Is there a gap in a chain of 3 species with biased exchange?

Each site of an infinite chain has the states |0⟩, |1⟩, |2⟩, and H = Σhᵢ, where hᵢ acts on 2 consecutive sites as P₁ + P₂ + P₃ + (1/4)P₄, with orthogonal projectors on
P₁: 2|01⟩ − 3|10⟩
P₂: |02⟩ − 3|20⟩
P₃: 2|12⟩ − 3|21⟩
P₄: the span of |11⟩, |22⟩
Bound Δ, the infimum of the positive spectrum over all finite defects and domain walls between zero-energy states.

All bounds are rounded outwards (lower ones down, upper ones up). The percentage width comes from the printed bounds, as does the percentage after “at least”, which is rounded down.

The moves conserve the counts N(1) and N(2). Up to period 3, the repeating pattern on which no term acts is 0.

Upper bounds. H maps a finite defect in such patterns only to other shapes and positions of it, and any positive level among these is at least Δ (z is the Bloch phase per step, tried at ±1). A search of hundreds of defects for low levels gave these examples:
- …000 2 000… only hops, in steps of 1. On it 10H = 10 − 3z − 3z⁻¹. At z = 1 this is 2/5.
- …000 1 000… only hops, in steps of 1. On it 13H = 13 − 6z − 6z⁻¹. At z = 1 this is 1/13.

On 3 sites, h₁+h₂ splits the strings on which it acts into connected classes:
001 010 100: [[4,−6,0], [−6,13,−6], [0,−6,9]]/13, eigenvalues 0, 7/13, 19/13
002 020 200: [[1,−3,0], [−3,10,−3], [0,−3,9]]/10, eigenvalues 0, 7/10, 13/10
011 101 110 (and 2 more with this spectrum): [[29,−24,0], [−24,52,−24], [0,−24,49]]/52, characteristic polynomial 2704x³ − 6760x² + 4325x − 557, eigenvalues 0.172, 0.770, 1.56
012 021 102 120 201 210: [[80,−60,−60,0,0,0], [−60,103,0,0,−39,0], [−60,0,103,−39,0,0], [0,0,−39,157,0,−60], [0,−39,0,0,157,−60], [0,0,0,−60,−60,180]]/130, characteristic polynomial x(x − 2)(338x² − 676x + 293)², eigenvalues 0, (26 − 3√10)/26 (×2), (26 + 3√10)/26 (×2), 2
022 202 220: [[7,−6,0], [−6,20,−6], [0,−6,23]]/20, characteristic polynomial 400x³ − 1000x² + 689x − 107, eigenvalues 0.219, 0.863, 1.42
111 (and 1 more with this spectrum): 1/2

A short certificate, checked exactly, is M = {h₁,h₂} + ΣᵢΣ_P aᵢ(P) g(P) Pᵢ ≥ 0, where h = Σg(P) P:
projector | g | a₁, a₂ | g − Σa
P₁, P₂ | 1 | 0.6, 0.38 | 0.02
P₃ | 1 | 0.49, 0.49 | 0.02
P₄ | 1/4 | 0.115, 0.115 | 0.02
The anticommutators have total weight 1 at distance 1, as in H², and farther terms commute and have products ≥ 0. So the translates of M add up to at most H² − 0.02H, and Δ ≥ 0.02.

Lower bounds. Let εₘ be the least nonzero level of m consecutive terms with open ends. Terms more than 1 apart commute, so their products are ≥ 0, and ‖h‖ ≤ 1. Squaring the block and adding its translates, as Knabe did, then gives Δ ≥ (mεₘ − 1)/(m − 1), which no length below makes positive. More flexibly, a semidefinite program makes Σᵢⱼhᵢhⱼ/(m − |i − j|) − γΣhᵢ/m + Y⊗1 − 1⊗Y ≥ 0 on the block, where Y acts on the excited states of m − 1 terms, within each class of strings that they connect. Over all translates Y cancels and only distant products are missing, so H² ≥ γH and Δ ≥ γ.
m | largest matrix | εₘ ≥ | in the class of | unknowns in Y | γ | seconds
2 | 6 | 0.1717 | 011 | 5 | 0.0469 | 0.05
3 | 12 | 0.1278 | 0112 | 47 | 0.0769230 | 0.09
4 | 30 | 0.1073 | 00112 | – | not run | 0.02
5 | 90 | 0.0963 | 000112 | – | not run | 0.05
6 | 210 | 0.0899 | 0000112 | – | not run | 0.2

What mattered at m = 3. Each version of that inequality is limited by a worst block state (uncertified), whose products at distance 0, 1, … add up to about the best γ, in units of its energy. With Y = 0 it has 17, 40, 43% of its energy on successive terms, whereas Y forces equal shares.
version | % of its energy in the leading parts of h | products by distance | γ
Y = 0 | P₄: 69, P₁: 31 | 0.479, −0.480, 0.001 | none
no products beyond distance 1 | P₁: 100 | 1.0000, −0.9231 | 0.0769230
full | P₁: 100 | 1.0000, −0.9231, ≈0 | 0.0769230

So 0.0769230 ≤ Δ ≤ 1/13, a width of under 0.001% of the upper bound. The level ε₆ exceeds Δ by at least 16%.